7 repelling beads joined by 10 springs

Classical beads a to g move in three dimensions. Each of the springs ab, ad, bc, bd, bg, cd, ce, cf, de, ef has the energy r²/2, and each of the 21 pairs of beads adds 1/r², r being their distance. Springs can cross. Enclose the lowest energy E₀.

Bounds are rounded outwards (lower ones down, upper ones up), the best c down, and energies in other dimensions up. Gaps come from the printed bounds.

For any w > 0, 1/r² ≥ m(w) − wr²/2 with m = √(2w), and equality at w = 2/r⁴. Giving each pair a weight w leaves Σ m(w) plus a quadratic form in the positions, with the matrix Ω = L − L(w), where L is the springs' graph Laplacian and L(w) that of the weights. So Ω ⪰ 0 proves E₀ ≥ Σ m(w).

Equal weights. The degrees are 2, 4, 4, 4, 3, 2, 1, and det(λ − L) = λ(λ⁶ − 20λ⁵ + 157λ⁴ − 610λ³ + 1212λ² − 1136λ + 385). Its lowest nonzero root, 0.7737, must cover the eigenvalue 7w of L(w), so w = 0.1105 (rounded down) and E₀ ≥ 9.87.

Paths. There are 10, 8, 3 pairs at graph distances D = 1, 2, 3. Try w = c/D⁴. By Cauchy–Schwarz a pair's r² is at most D times the sum of r² along a shortest path, so it loads each spring there by c/D³, shared equally among such paths. The eight heaviest loads, divided by c, are
bg: 1 + 3/8 + 2/27 = 1.4491
bc: 1 + 3/8 + (11/6)/27 = 1.4429
de: 1 + 2/8 + (5/6)/27 = 1.2809
cf: 1 + (3/2)/8 + (5/3)/27 = 1.2492
ad: 1 + (3/2)/8 + (2/3)/27 = 1.2122
bd: 1 + (3/2)/8 + (1/2)/27 = 1.206
ab: 1 + (3/2)/8 + (1/3)/27 = 1.1998
cd: 1 + 1/8 + (1/3)/27 = 1.1373
Loads up to 1 keep Ω ⪰ 0, so c ≈ 0.6901. The unrounded c gives m ≈ 1.1748, 0.2937, 0.1305 and E₀ ≥ 14.48. Testing Ω directly allows c = 0.7612, for 15.21.

Free weights. E is convex in the Gram matrix of the beads, so its minimum in 6 dimensions is easy to find, and its unrounded distances give the best w, here rounded down.
pairs | D | r | w | m
ab | 1 | 1.274 | 0.758 | 1.2313
ad | 1 | 1.237 | 0.853 | 1.3061
bc | 1 | 1.364 | 0.577 | 1.0742
bd | 1 | 1.243 | 0.837 | 1.2938
bg | 1 | 1.330 | 0.639 | 1.1305
cd | 1 | 1.201 | 0.96 | 1.3856
ce | 1 | 1.192 | 0.989 | 1.4064
cf | 1 | 1.275 | 0.756 | 1.2296
de | 1 | 1.293 | 0.716 | 1.1967
ef | 1 | 1.216 | 0.913 | 1.3513
ac | 2 | 2.207 | 0.0843 | 0.4106
ae | 2 | 2.526 | 0.0491 | 0.3134
ag | 2 | 2.223 | 0.0818 | 0.4045
be | 2 | 2.247 | 0.0784 | 0.3960
bf | 2 | 2.639 | 0.0412 | 0.2871
cg | 2 | 2.434 | 0.0569 | 0.3373
df | 2 | 2.190 | 0.0869 | 0.4169
dg | 2 | 2.571 | 0.0457 | 0.3023
af | 3 | 3.372 | 0.0154 | 0.1755
eg | 3 | 3.502 | 0.0132 | 0.1625
fg | 3 | 3.617 | 0.0116 | 0.1523
Ω has the diagonal 0.158, 1.069, 0.577, 0.501, 0.241, 0.176, 0.152, and exact elimination finds only the positive pivots 0.158, 0.700, 0.408, 0.112, 0.003, 0.0007. So E₀ ≥ 15.9639. Weights of 14 digits (<0.01 s) give 15.970341, and with the best of 150 descents in 3D,
15.970341 ≤ E₀ ≤ 15.970342.

Relative to the upper bound, the gap is 38% with equal weights, 9.3% with paths, 4.8% with the best c and under 0.0001% with free weights. The relaxed optimum spans 2 dimensions (numerically), with Σx² = 10.5, 3.57 along its principal axes. In a ground state the form ½ Σ Ω_ij x_i·x_j of the 14-digit weights can't exceed their gap, 1×10⁻⁶. Past its lowest 3, the eigenvalues of that Ω exceed 0.13, so the squared distances from a plane sum to at most 2×10⁻⁵. In 1D the best found is 19.780.